A sum of squares for eight Majorana fermions with eight couplings

The γᵢ are Hermitian, with γᵢγⱼ + γⱼγᵢ = 2δᵢⱼ, and act on 16 states, of both fermion parities. A string is a Hermitian product such as iγ₁γ₂, and squares to 1. Enclose the lowest eigenvalue E₀ of
  (a) H = −2iγ₁γ₈ + 2iγ₃γ₆ − 2iγ₅γ₇ − γ₁γ₂γ₆γ₇ − 2γ₁γ₃γ₅γ₈ − 2γ₁γ₄γ₅γ₈ + 2γ₂γ₄γ₅γ₆ − γ₃γ₄γ₇γ₈
  (b) H = iγ₁γ₈ + iγ₃γ₆ − iγ₅γ₇ + γ₁γ₂γ₆γ₇ + γ₁γ₃γ₅γ₈ + γ₁γ₄γ₅γ₈ − γ₂γ₄γ₅γ₆ + γ₃γ₄γ₇γ₈

Bounds are rounded outwards (lower ones down, upper ones up). Unless stated otherwise, percentages come from the rounded numbers as printed.

(a) Giving each term its own lowest eigenvalue, E₀ ≥ −14. The aim is to write the energy as a constant plus squares A†A, whose means cannot be negative. Take
  A₁ = 6 − 6iγ₁γ₈ − 2iγ₁γ₃γ₄γ₇ + iγ₂γ₆γ₇γ₈
    A₁†A₁ = 77 − 72iγ₁γ₈ − 24γ₃γ₄γ₇γ₈ − 12γ₁γ₂γ₆γ₇
  A₂ = 3 − 6iγ₅γ₇ + iγ₂γ₃γ₄γ₅ − iγ₁γ₂γ₅γ₆ − 2iγ₁γ₃γ₇γ₈ − 4iγ₁γ₄γ₇γ₈
    A₂†A₂ = 67 − 36iγ₅γ₇ − 12γ₂γ₃γ₄γ₇ − 12γ₁γ₂γ₆γ₇ − 24γ₁γ₃γ₅γ₈ − 48γ₁γ₄γ₅γ₈ + 2γ₁γ₃γ₄γ₆
  A₃ = 6 − 2iγ₅γ₇ + 8γ₂γ₄γ₅γ₆ − 2γ₃γ₄γ₇γ₈ − 6iγ₂γ₃γ₄γ₅ − 3γ₁γ₂γ₃γ₄γ₆γ₈
    A₃†A₃ = 153 − 24iγ₅γ₇ + 96γ₂γ₄γ₅γ₆ − 24γ₃γ₄γ₇γ₈ + 24γ₂γ₃γ₄γ₇ + 96iγ₃γ₆ − 48γ₁γ₃γ₅γ₈ − 12γ₁γ₂γ₆γ₇
Let W = A₁†A₁ + 2A₂†A₂ + A₃†A₃, and compare it with the energy term by term:
operator | coefficient in W | in 48H
iγ₁γ₈ | −72 | −96
iγ₃γ₆ | 96 | 96
iγ₅γ₇ | 2·(−36) − 24 = −96 | −96
γ₁γ₂γ₆γ₇ | −12 + 2·(−12) − 12 = −48 | −48
γ₁γ₃γ₅γ₈ | 2·(−24) − 48 = −96 | −96
γ₁γ₄γ₅γ₈ | 2·(−48) = −96 | −96
γ₂γ₄γ₅γ₆ | 96 | 96
γ₃γ₄γ₇γ₈ | −24 − 24 = −48 | −48
γ₂γ₃γ₄γ₇ | 2·(−12) + 24 = 0 | 0
γ₁γ₃γ₄γ₆ | 2·2 = 4 | 0
1 | 77 + 2·67 + 153 = 364 | 0
So 48H = W − 364 − 24iγ₁γ₈ − 4γ₁γ₃γ₄γ₆. As ⟨W⟩ ≥ 0 and no string's mean exceeds 1 in size, E₀ ≥ (−364 − 24 − 4)/48 = −49/6 ≥ −8.1667.

For an upper bound, start from the uniform mixture with iγ₄γ₅ = iγ₃γ₆ = −1, iγ₁γ₈ = 1. With c = cos θ and s = sin θ, U = exp(iθG/2) has U†PU = cP + i·sPG if P anticommutes with G. Apply U in turn for
  G = γ₁γ₄γ₇γ₈, c₁ = 21/29, s₁ = −20/29
  G = γ₂γ₃γ₄γ₅, c₂ = 15/17, s₂ = −8/17
  G = γ₁γ₅γ₆γ₈, c₃ = 12/13, s₃ = 5/13
Only products of the fixed strings have nonzero means in the starting state, so ⟨iγ₁γ₈⟩ = 1, ⟨iγ₃γ₆⟩ = −c₂c₃ = −180/221, ⟨iγ₅γ₇⟩ = −s₁c₂c₃ = 3600/6409, ⟨γ₁γ₂γ₆γ₇⟩ = ⟨γ₃γ₄γ₇γ₈⟩ = 0, ⟨γ₁γ₃γ₅γ₈⟩ = c₂s₃ = 75/221, ⟨γ₁γ₄γ₅γ₈⟩ = c₁c₃ = 252/377, ⟨γ₂γ₄γ₅γ₆⟩ = s₂ = −8/17. This gives ⟨H⟩ = −2 + 2·(−180/221) − 2·(3600/6409) − 2·(75/221) − 2·(252/377) + 2·(−8/17) ≤ −7.7091.

Hence −8.1667 ≤ E₀ ≤ −7.7091, a gap of 5.9% of the trial energy's depth below the spectrum's mean (at 0). Numerically (uncertified) E₀ ≈ −7.9669, so the upper bound has 56% of the slack. Of the unrounded lower bound's slack in the ground state, in shares rounded to add up, the squares in turn hold 12%, 10%, 30%, and the leftover terms 48%.

(b) Term by term, E₀ ≥ −8. Take
  A₁ = 3 + 10γ₁γ₂γ₆γ₇ − 9iγ₂γ₆γ₇γ₈ + 3γ₁γ₂γ₃γ₄γ₆γ₈
    A₁†A₁ = 199 + 60γ₁γ₂γ₆γ₇ + 180iγ₁γ₈ + 60γ₃γ₄γ₇γ₈
  A₂ = 9iγ₅γ₇ + 9γ₁γ₄γ₅γ₈ − 3γ₃γ₄ − 2iγ₁γ₂γ₅γ₆ − 3iγ₁γ₃γ₇γ₈ − 10iγ₁γ₄γ₇γ₈ + 2γ₁γ₃γ₅γ₇ + 3γ₁γ₂γ₆γ₈ + 2γ₂γ₄γ₅γ₆γ₇γ₈
    A₂†A₂ = 301 + 72γ₁γ₂γ₆γ₇ + 108γ₁γ₃γ₅γ₈ + 180γ₁γ₄γ₅γ₈ − 36iγ₁γ₃ − 54iγ₁γ₂γ₅γ₆γ₇γ₈ − 180iγ₅γ₇ + 36γ₃γ₄γ₇γ₈ − 54γ₂γ₄γ₅γ₆
  A₃ = 7 − 9γ₂γ₄γ₅γ₆ + 6γ₃γ₄γ₇γ₈ + 7iγ₂γ₃γ₄γ₅ − 3iγ₁γ₄γ₇γ₈ − 4iγ₄γ₆γ₇γ₈ − 4γ₁γ₂γ₃γ₄γ₆γ₈
    A₃†A₃ = 256 − 126γ₂γ₄γ₅γ₆ + 84γ₃γ₄γ₇γ₈ + 174iγ₃γ₆ + 54iγ₁γ₂γ₅γ₆γ₇γ₈ + 72γ₁γ₃γ₅γ₈ + 36iγ₁γ₃ + 48γ₁γ₂γ₆γ₇
Let W = A₁†A₁ + A₂†A₂ + A₃†A₃:
operator | in W | in 180H
iγ₁γ₈ | 180 | 180
iγ₃γ₆ | 174 | 180
iγ₅γ₇ | −180 | −180
γ₁γ₂γ₆γ₇ | 60 + 72 + 48 = 180 | 180
γ₁γ₃γ₅γ₈ | 108 + 72 = 180 | 180
γ₁γ₄γ₅γ₈ | 180 | 180
γ₂γ₄γ₅γ₆ | −54 − 126 = −180 | −180
γ₃γ₄γ₇γ₈ | 60 + 36 + 84 = 180 | 180
iγ₁γ₃ | −36 + 36 = 0 | 0
iγ₁γ₂γ₅γ₆γ₇γ₈ | −54 + 54 = 0 | 0
1 | 199 + 301 + 256 = 756 | 0
So 180H = W − 756 + 6iγ₃γ₆. Thus E₀ ≥ (−756 − 6)/180 = −127/30 ≥ −4.2334.

For an upper bound, start from the uniform mixture with iγ₄γ₅ = iγ₃γ₆ = iγ₁γ₈ = −1. Apply U in turn for
  G = γ₁γ₄γ₇γ₈, c₁ = 21/29, s₁ = 20/29
  G = γ₂γ₃γ₄γ₅, c₂ = 15/17, s₂ = 8/17
  G = γ₁γ₅γ₆γ₈, c₃ = 12/13, s₃ = −5/13
  G = γ₁γ₃γ₄γ₇, c₄ = 12/13, s₄ = 5/13
Then ⟨iγ₁γ₈⟩ = −c₄ = −12/13, ⟨iγ₃γ₆⟩ = −c₂c₃c₄ = −2160/2873, ⟨iγ₅γ₇⟩ = s₁c₂c₃c₄ = 43200/83317, ⟨γ₁γ₂γ₆γ₇⟩ = 0, ⟨γ₁γ₃γ₅γ₈⟩ = c₂s₃ = −75/221, ⟨γ₁γ₄γ₅γ₈⟩ = −c₁c₃ = −252/377, ⟨γ₂γ₄γ₅γ₆⟩ = s₂c₄ = 96/221, ⟨γ₃γ₄γ₇γ₈⟩ = −s₄ = −5/13. This gives ⟨H⟩ = −12/13 − 2160/2873 − 43200/83317 − 75/221 − 252/377 − 96/221 − 5/13 ≤ −4.0202.

Hence −4.2334 ≤ E₀ ≤ −4.0202, a gap of 5.3% of the trial energy's depth below the spectrum's mean (at 0). Numerically E₀ ≈ −4.1972, so the upper bound has 83% of the slack. The squares hold 11%, 22%, 37%, and the leftover terms 30%.